Frustrating spins 2 on a square bipyramid

All 6 sites have spin s = 2. H = Σ J Sᵢ·Sⱼ over 12 bonds:
J = 3 on 2–5, 2–6, 3–5, 3–6
J = 2 on 1–2, 3–4
J = x on 1–4, 1–5, 1–6, 2–3, 4–5, 4–6
As x rises from 0, bound the first point x* at which the ground state's total spin changes.

Bounds are rounded outwards (lower ones down, upper ones up), and the intercepts and slopes of the states' lines are rounded up. Percentages come from the printed bounds.

Write H = A + xB. For x ≤ 0, Lieb–Mattis applies to the sublattices {1,4,5,6} and {2,3}, of spins 4×2 = 8 and 2×2 = 4, so S = 4. Let E be the lowest energy with S = 4, and F that of the other 12 sectors. Certified diagonalization (0.1 s) gives, at x = 0:
S | multiplets | energy ≥ | slope ⟨B⟩ ≤
0 | 65 | −61.911 | −2.874
1 | 180 | −64.981 | 1.804
2 | 260 | −68.064 | 7.652
3 | 295 | −71.085 | 14.681
4 | 285 | −74.023 | 22.880
5 | 240 | −65.093 | 22.337
6 | 180 | −54.137 | 21.807
7 | 120 | −40.966 | 21.451
The 5 sectors left out have energy ≥ −25.378.

Split B into solvable pieces, with S(…) summing spins:
  0.5 S(1,4)·S(5,6) ≥ −0.5×4×(4 + 1) = −10
  0.25 S(1,4,5)² ≥ 0; likewise S(1,4,6)²
  S₂·S₃ ≥ −2×(2 + 1) = −6
Pairs in several pieces get their full J: 2×0.5 = 1 on 1–4, 1–5 (and pairs equivalent by symmetry). Subtract the squares' s(s+1) terms, 1.5×6 = 9. So B ≥ −10 − 6 − 9 = −25. By Weyl, F ≥ −71.085 − 25x while E's state at x = 0 gives E ≤ −74.022 + 22.88x, so x* ≥ 2.937/47.88 ≥ 0.0613.

E and F are concave, so they lie above their chords and below their states' lines ⟨A⟩ + x⟨B⟩. The spin holds while one of E's lines is under F's chords, and has changed once one of F's lines is under E's chords. A coarse scan first finds the spin changed at x = 1, so start there.
x = 1: E ≥ −52.927 with line −67.383 + 14.457x, and F ≥ −65.411 (S = 0) with line −60.916 − 4.494x.
  −74.022 + 22.88x minus F's chord is −2.937 at 0 and 14.269 at 1, so x* ≥ 1×2.937/17.206 ≥ 0.17.
  S = 3's line from x = 0, −71.084 + 14.681x, minus E's chord is 2.939 at 0 and −3.476 at 1, so x* ≤ 1×2.939/6.415 ≤ 0.46.
x = 0.3: E ≥ −67.229 with line −73.936 + 22.362x, and F ≥ −66.756 (S = 3) with line −70.995 + 14.135x.
  [0, 0.3] is safe: at worst, at 0.3, −67.227 < −66.756.
  −73.936 + 22.362x minus F's chord is −0.4714 at 0.3 and 13.837 at 1, so x* ≥ 0.3 + 0.7×0.4714/14.3084 ≥ 0.323.
  −70.995 + 14.135x minus E's chord is 0.4745 at 0.3 and −3.933 at 1, so x* ≤ 0.3 + 0.7×0.4745/4.4075 ≤ 0.376.
x = 0.4: E ≥ −65.005 with line −73.845 + 22.102x, and F ≥ −65.355 (S = 3) with line −70.903 + 13.874x.
  −73.845 + 22.102x minus F's chord is −0.4584 at 0.3 and 0.3508 at 0.4, so x* ≥ 0.3 + 0.1×0.4584/0.8092 ≥ 0.3566.
  −70.903 + 13.874x minus E's chord is 0.4882 at 0.3 and −0.3484 at 0.4, so x* ≤ 0.3 + 0.1×0.4882/0.8366 ≤ 0.3584.
x = 0.358: E ≥ −65.9357 with line −73.8895 + 22.2179x, and F ≥ −65.9396 (S = 3) with line −70.9477 + 13.9895x.
  −73.8895 + 22.2179x minus F's chord is −0.46813 at 0.3 and 0.0041082 at 0.358, so x* ≥ 0.3 + 0.058×0.46813/0.4722382 ≥ 0.3574.
  −70.9477 + 13.9895x minus E's chord is 0.47815 at 0.3 and −0.003759 at 0.358, so x* ≤ 0.3 + 0.058×0.47815/0.481909 ≤ 0.3576.

So 0.3574 ≤ x* ≤ 0.3576. The width is 0.056% of the lower end, and Weyl's bound reached 17% of that end. To first order in x, S = 3 would cross at (−71.085 + 74.023)/(22.88 − 14.681) ≈ 0.358. Classical spins start to cant near 0.363. Further diagonalization finds a ground state with S = 3 at x = 0.359; S = 0 at x = 1, 2, 3, 4, 6, 10 and 20.